A wire network of eight cells at flux 1/3 per square

1 2 3 · ·
4 5 6 7 8

Equal digits mark the unit squares of one cell, and thin wires follow the cells' outlines. With f = 1/3 flux quanta per square, bound the lowest eigenvalue λ of (−i d/ds − a)², where a is the vector potential along a wire and junctions are Kirchhoff. In a superconductor, λ sets the Little–Parks shift of Tc.

Bounds are rounded outwards (lower ones down, upper ones up). Percentages come from the printed bounds.

From the picture's lower left corner, the junctions are at A(1, 2), B(2, 2), C(0, 1), D(1, 1), E(2, 1), F(3, 1), G(4, 1), H(1, 0), I(2, 0), J(3, 0), K(4, 0). A ring of length P whose flux is δ from an integer costs at least (2πδ/P)². Share out each wire's kinetic energy among rings:

cells enclosed | wires | P | flux | level | share | share×level ≥
1 | AC AD CD | 4 | 1/3 | π²/36 | 1/2 | 0.137
2 | AB AD BE DE | 4 | 1/3 | π²/36 | 1/2 | 0.137
3 | BE BF EF | 4 | 1/3 | π²/36 | 1/2 | 0.137
4 | CD CH DH | 4 | 1/3 | π²/36 | 1/2 | 0.137
5 | DE DH EI HI | 4 | 1/3 | π²/36 | 1/2 | 0.137
6 | EF EI FJ IJ | 4 | 1/3 | π²/36 | 1/2 | 0.137
7 | FG FJ GK JK | 4 | 1/3 | π²/36 | 1/2 | 0.137
8 | GK GK′ | 4 | 1/3 | π²/36 | 1/2 | 0.137
1, 2, 3, 4, 5, 6, 7, 8 | AB AC BF CH FG GK′ HI IJ JK | 14 | 8/3 | π²/441 | 1/2 | 0.011

No wire's shares may exceed 1 in all, and each wire collects share×level from every ring through it. The phase θ is for later.

wire | cells beside it | ℓ | θ = 2πf∫x dy | share used | cost per probability
AB | 2 | 1 | 0 | 1 | 0.137 + 0.011 = 0.148
AC | 1 | 2 | 0 | 1 | 0.137 + 0.011 = 0.148
AD | 1, 2 | 1 | −2π/3 | 1 | 0.137 + 0.137 = 0.274
BE | 2, 3 | 1 | −4π/3 | 1 | 0.137 + 0.137 = 0.274
BF | 3 | 2 | −2π | 1 | 0.137 + 0.011 = 0.148
CD | 1, 4 | 1 | 0 | 1 | 0.137 + 0.137 = 0.274
CH | 4 | 2 | 0 | 1 | 0.137 + 0.011 = 0.148
DE | 2, 5 | 1 | 0 | 1 | 0.137 + 0.137 = 0.274
DH | 4, 5 | 1 | −2π/3 | 1 | 0.137 + 0.137 = 0.274
EF | 3, 6 | 1 | 0 | 1 | 0.137 + 0.137 = 0.274
EI | 5, 6 | 1 | −4π/3 | 1 | 0.137 + 0.137 = 0.274
FG | 7 | 1 | 0 | 1 | 0.137 + 0.011 = 0.148
FJ | 6, 7 | 1 | −2π | 1 | 0.137 + 0.137 = 0.274
GK | 7, 8 | 1 | −8π/3 | 1 | 0.137 + 0.137 = 0.274
GK′ | 8 | 3 | −10π/3 | 1 | 0.137 + 0.011 = 0.148
HI | 5 | 1 | 0 | 1 | 0.137 + 0.011 = 0.148
IJ | 6 | 1 | 0 | 1 | 0.137 + 0.011 = 0.148
JK | 7 | 1 | 0 | 1 | 0.137 + 0.011 = 0.148

The cheapest wire bounds the whole, so λ ≥ 0.148, set by AB, AC, BF, CH, FG, GK′, HI, IJ and JK. From above, London's trial state has constant modulus. If its phase winds (0, 1, 0, 0, 0, 1, 0, 0) times around the cells, its loop currents 2πj obey Kirchhoff's equations, with lengths as resistances and winding − flux as the source:

4j₁ − j₂ − j₄ = −1/3
−j₁ + 4j₂ − j₃ − j₅ = 1 − 1/3
−j₂ + 4j₃ − j₆ = −1/3
−j₁ + 4j₄ − j₅ = −1/3
−j₂ − j₄ + 4j₅ − j₆ = −1/3
−j₃ − j₅ + 4j₆ − j₇ = 1 − 1/3
−j₆ + 4j₇ − j₈ = −1/3
−j₇ + 4j₈ = −1/3

Thus j ≈ (−0.079326, 0.130799, −0.017727, −0.114770, −0.046419, 0.131628, −0.076010, −0.102336), and Σj×(right side) ≈ 0.32048. Times 4π², over the total length 23, this gives λ ≤ 0.5501. The windings (1, 0, 0, 0, 0, 1, 0, 0) give the next-lowest value, 0.5699.

Solving on each wire gives an exact count. The levels below k² number Σ⌊kℓ/π⌋ plus the negative pivots of the Hermitian matrix with diagonal Σ cot kℓ and off-diagonals −Σexp(iθ)/sin kℓ.

Here every kℓ is below π, so only the pivots count.

k | pivots, A to K | count
0.6542 | 2.88, 1.94, 1.29, 2.25, 3.29, 2.92, 1.27, 1.59, 1.79, 1.45, 0.0012 | 0
0.6543 | 2.88, 1.94, 1.29, 2.25, 3.29, 2.92, 1.27, 1.58, 1.78, 1.44, −0.00067 | 1

The count gives 0.42797 ≤ λ ≤ 0.42811. The rings reach 35% of that upper bound, and London's exceeds it by 28%.

The three methods at this and other fields:

flux f | rings' bound, best shares | λ | London's bound | windings
1/20 | 0.0112 | 0.0209 to 0.0210 | 0.0212 | (0, 0, 0, 0, 0, 0, 0, 0)
1/10 | 0.0436 | 0.0817 to 0.0818 | 0.0846 | (0, 0, 0, 0, 0, 0, 0, 0)
1/5 | 0.123 | 0.240 to 0.241 | 0.339 | (0, 0, 0, 0, 0, 0, 0, 0)
3/10 | 0.151 | 0.384 to 0.385 | 0.534 | (0, 0, 0, 0, 1, 0, 0, 0)
1/3 | 0.148 | 0.42797 to 0.42811 | 0.551 | (0, 1, 0, 0, 0, 1, 0, 0)
2/5 | 0.201 | 0.478 to 0.479 | 0.606 | (0, 1, 0, 1, 0, 1, 0, 0)
1/2 | 0.308 | 0.426 to 0.427 | 0.559 | (0, 1, 0, 1, 0, 1, 0, 1)